Ground state of a quantum graph with four independent loops and seven Dirichlet ends

The wires are AB, AH, BC, BD, CE, CI, DE, EF, EG, EJ, FI, GH, IJ, AO, DO, FO, GO, HO, IO, JO of length 1. On each, the Hamiltonian is −d²/dx². At an end marked O, ψ = 0. At the vertices A to J, ψ is continuous and its outgoing slopes add up to zero. Bound the lowest level λ₁.

Bounds are rounded outwards (lower ones down, upper ones up), and the tabulated energies are rounded up. Gaps come from the printed bounds.

The total length is 20, and every point has two routes to O that share no wire, so rearrangement onto an interval gives λ₁ ≥ π²/400 ≥ 0.0246.

The torsion function w solves −w″ = 1. Its vertex values, named after the vertices, obey Σ(own − neighbour's)/ℓ = Σℓ/2, summed over a vertex's wires, of lengths ℓ:

6A − 2B − 2H = 3
−2A + 6B − 2C − 2D = 3
−2B + 6C − 2E − 2I = 3
−2B + 6D − 2E = 3
−2C − 2D + 10E − 2F − 2G − 2J = 5
−2E + 6F − 2I = 3
−2E + 6G − 2H = 3
−2A − 2G + 6H = 3
−C − F + 4I − J = 2
−2E − 2I + 6J = 3

So (A, B, C, D, E, F, G, H, I, J) = (1065, 1554, 1648, 1244, 1473, 1130, 1038, 936, 1212, 1130)/470.

wire | ℓ | w, with x from the first end | maximum | ∫w | ∫w²
AB | 1 | 213/94 + 362x/235 − x²/2 | 3.306 at B | 2.870 | 8.33
AH | 1 | 213/94 + 53x/235 − x²/2 | 2.291 at x = 53/235 | 2.212 | 4.90
BC | 1 | 777/235 + 7x/10 − x²/2 | 3.5514 at x = 7/10 | 3.490 | 12.18
BD | 1 | 777/235 − 15x/94 − x²/2 | 3.306 at B | 3.060 | 9.40
CE | 1 | 824/235 + 6x/47 − x²/2 | 3.515 at x = 6/47 | 3.404 | 11.60
CI | 1 | 824/235 − 201x/470 − x²/2 | 3.506 at C | 3.126 | 9.84
DE | 1 | 622/235 + 232x/235 − x²/2 | 3.134 at x = 232/235 | 2.974 | 8.86
EF | 1 | 1473/470 − 54x/235 − x²/2 | 3.134 at E | 2.852 | 8.18
EG | 1 | 1473/470 − 20x/47 − x²/2 | 3.134 at E | 2.755 | 7.66
EJ | 1 | 1473/470 − 54x/235 − x²/2 | 3.134 at E | 2.852 | 8.18
FI | 1 | 113/47 + 317x/470 − x²/2 | 2.632 at x = 317/470 | 2.575 | 6.63
GH | 1 | 519/235 + 133x/470 − x²/2 | 2.249 at x = 133/470 | 2.183 | 4.77
IJ | 1 | 606/235 + 153x/470 − x²/2 | 2.632 at x = 153/470 | 2.575 | 6.63
AO | 1 | 213/94 − 83x/47 − x²/2 | 2.266 at A | 1.216 | 1.91
DO | 1 | 622/235 − 1009x/470 − x²/2 | 2.647 at D | 1.407 | 2.56
FO | 1 | 113/47 − 179x/94 − x²/2 | 113/47 at F | 1.285 | 2.14
GO | 1 | 519/235 − 803x/470 − x²/2 | 2.209 at G | 1.188 | 1.82
HO | 1 | 468/235 − 701x/470 − x²/2 | 1.991 at H | 1.079 | 1.50
IO | 1 | 606/235 − 977x/470 − x²/2 | 2.579 at I | 1.373 | 2.44
JO | 1 | 113/47 − 179x/94 − x²/2 | 113/47 at J | 1.285 | 2.14

For a positive function, the least value of −w″/w is a lower bound (Barta), so λ₁ ≥ 1/max w ≥ 0.2815. As a trial state, w gives λ₁ ≤ ∫w/∫w² ≈ 45.76/121.7, at most 0.3761.

Grounding one more vertex (ψ = 0 there) gives a lowest level of at most λ₂. The new torsion function peaks at 2.972 for A, 2.223 for B, 1.798 for C, 2.540 for D, 1.968 for E, 2.880 for F, 3.059 for G, 3.189 for H, 2.517 for I and 2.880 for J. With C grounded it has A = 235/154, B = 237/154, D = 35/22, E = 267/154, F = 115/77, G = 35/22, H = 237/154, I = 96/77, J = 115/77 and peaks on DE and on EG, so Barta gives λ₂ ≥ 0.556.

With more digits, the energy of w is 45.7603/121.679 ≈ 0.376074, and its variance is 20/121.679 − 0.376074² ≈ 0.022935. Temple's bound is 0.376074 − 0.022935/(0.556 − 0.376074), so λ₁ ≥ 0.2486, no better than Barta's 0.2815. Each further step solves −v″ = w and replaces w by v. The table gives its energy and variance, and Temple's bound both with λ₂ ≥ 0.556 and with λ₂ ≥ 1.04, which an exact count of levels proves.

step | upper | variance | lower, with 0.556 | with 1.04 | smaller gap/upper | time so far
1 | 0.3761 | 0.022935 | 0.2486 | 0.3415 | 9.2% | <1 ms
2 | 0.37067 | 0.000318 | 0.36895 | 0.37019 | 0.13% | 2 ms
3 | 0.3704035 | 2.065×10⁻⁵ | 0.370292 | 0.370372 | 0.0085% | 4 ms
4 | 0.3703835 | 1.653×10⁻⁶ | 0.3703745 | 0.3703810 | 0.00067% | 7 ms